The Neumann gap of a polyomino of 23 squares

· · A · · B ·
· · C D E F G
· H I J · · ·
· K L M N O ·
P Q R S T · ·
· U · V W · ·

With ∂ψ/∂n = 0 on the boundary of these 23 unit squares, the continuum −∇² has λ₁ = 0. Bound λ₂. Refine the bounds with high-order elements.

Bounds are rounded outwards (lower ones down, upper ones up). Widths come from the printed bounds.

Let m be the mean of ψ on a square. Over adjacent pairs, Σ(m − m′)² ≤ ∫|∇ψ|², and the variance within the squares is at most ∫|∇ψ|²/π². Adding the variances between and within them gives 1/λ₂ ≤ 1/a + 1/π², where a is the gap of the squares' graph Laplacian.

Dropping CI, KL, LM, QR, RS, ST and VW leaves a tree. Join every pair of squares by its path. By Cauchy–Schwarz, 23/a is at most the largest total length of the paths through one link.

link | smaller side | sizes | each side's summed distances to it | total length
IJ | HIKLPQRU | 8, 15 | 17, 37 | 8×15 + 15×17 + 8×37 = 671
DJ | ABCDEFG | 7, 16 | 12, 43 | 7×16 + 16×12 + 7×43 = 605
JM | MNOSTVW | 7, 16 | 11, 44 | 7×16 + 16×11 + 7×44 = 596
HI | HKPQU | 5, 18 | 9, 55 | 5×18 + 18×9 + 5×55 = 527
HK | KPQU | 4, 19 | 5, 73 | 4×19 + 19×5 + 4×73 = 463
DE | BEFG | 4, 19 | 5, 62 | 4×19 + 19×5 + 4×62 = 419
MN | NOTW | 4, 19 | 4, 63 | 4×19 + 19×4 + 4×63 = 404
KQ | PQU | 3, 20 | 2, 92 | 3×20 + 20×2 + 3×92 = 376
EF | BFG | 3, 20 | 2, 81 | 3×20 + 20×2 + 3×81 = 343
NT | TW | 2, 21 | 1, 83 | 2×21 + 21×1 + 2×83 = 229
CD | AC | 2, 21 | 1, 68 | 2×21 + 21×1 + 2×68 = 199
MS | SV | 2, 21 | 1, 68 | 2×21 + 21×1 + 2×68 = 199
IL | LR | 2, 21 | 1, 66 | 2×21 + 21×1 + 2×66 = 195
PQ | P | 1, 22 | 0, 113 | 22 + 113 = 135
QU | U | 1, 22 | 0, 113 | 22 + 113 = 135
TW | W | 1, 22 | 0, 104 | 22 + 104 = 126
BF | B | 1, 22 | 0, 102 | 22 + 102 = 124
FG | G | 1, 22 | 0, 102 | 22 + 102 = 124
AC | A | 1, 22 | 0, 89 | 22 + 89 = 111
SV | V | 1, 22 | 0, 89 | 22 + 89 = 111
LR | R | 1, 22 | 0, 87 | 22 + 87 = 109
NO | O | 1, 22 | 0, 85 | 22 + 85 = 107

So a ≥ 23/671 and λ₂ ≥ 0.0341. The full Laplacian has the diagonal (1, 1, 3, 3, 2, 3, 1, 2, 4, 3, 3, 4, 4, 3, 1, 1, 4, 3, 4, 3, 1, 2, 2). With 0.103 taken off it, the pivots are 0.897, 0.897, 1.78, 2.34, 1.47, 1.10, −0.011, 1.90, 4.62, 7.58, 2.30, 3.09, 3.49, 2.61, 0.514, 0.897, 2.26, 1.94, 2.90, 1.70, 0.265, 1.36, 0.020. Only G's is negative, so a > 0.103 and λ₂ ≥ 0.101. From above, try a bilinear ψ with these corner values:

 ·  ·  3  3  · 20 20  ·
 ·  ·  2  3  9 17 20 22
 · −3 −1  1  6 16 21 22
 · −4 −3 −2 −3 −6 −7  ·
−7 −6 −5 −5 −6 −6 −7  ·
−7 −7 −6 −7 −7 −7  ·  ·
 · −7 −7 −7 −7 −7  ·  ·

Summed from A to W, ∫|∇ψ|² = (4 + 36 + 52 + 220 + 514 + 100 + 16 + 28 + 52 + 276 + 30 + 40 + 60 + 36 + 6 + 4 + 12 + 16 + 16 + 6 + 4 + 0 + 0)/6 = 764/3, ∫ψ² = (274 + 13356 + 82 + 922 + 5440 + 12370 + 16264 + 286 + 82 + 138 + 744 + 526 + 606 + 1008 + 1524 + 1642 + 1302 + 1198 + 1414 + 1524 + 1642 + 1764 + 1764)/36 = 16468/9 and ∫ψ = 1/4. Without its mean, ψ gives λ₂ ≤ 0.140. On triangles of diameter h, Crouzeix–Raviart elements with Liu's correction, and conforming linear ones, give these lower and upper bounds:

h | edges | lower | upper | width/upper | time
1 | 155 | 0.111 | 0.139 | 20% | 10 ms
1/2 | 586 | 0.118 | 0.130 | 9.2% | 30 ms
1/4 | 2276 | 0.1217 | 0.1260 | 3.4% | 50 ms
1/8 | 8968 | 0.1229 | 0.1247 | 1.4% | 0.5 s (also bounding λ₃ to λ₆)

The finest mesh also proves λ₃ ≥ ρ = 0.324. For a normalized trial state u of energy Λ < ρ and a field σ with div σ = −Λu and σ·n = 0 on the walls, let η² = ∫|σ − ∇u|². Lehmann–Goerisch gives 1/λ₂ ≤ 1/Λ + ρη²/(Λ²(ρ − Λ)).

degree | triangles | η² | lower | upper Λ | width/upper | time
2 | 92 | 0.00334 | 0.1208 | 0.12614 | 4.2% | 20 ms
3 | 356, graded | 4.32×10⁻⁵ | 0.123748 | 0.1238187 | 0.057% | 60 ms
4 | 620, graded | 1.2×10⁻⁶ | 0.1237867 | 0.1237887 | 0.0016% | 0.2 s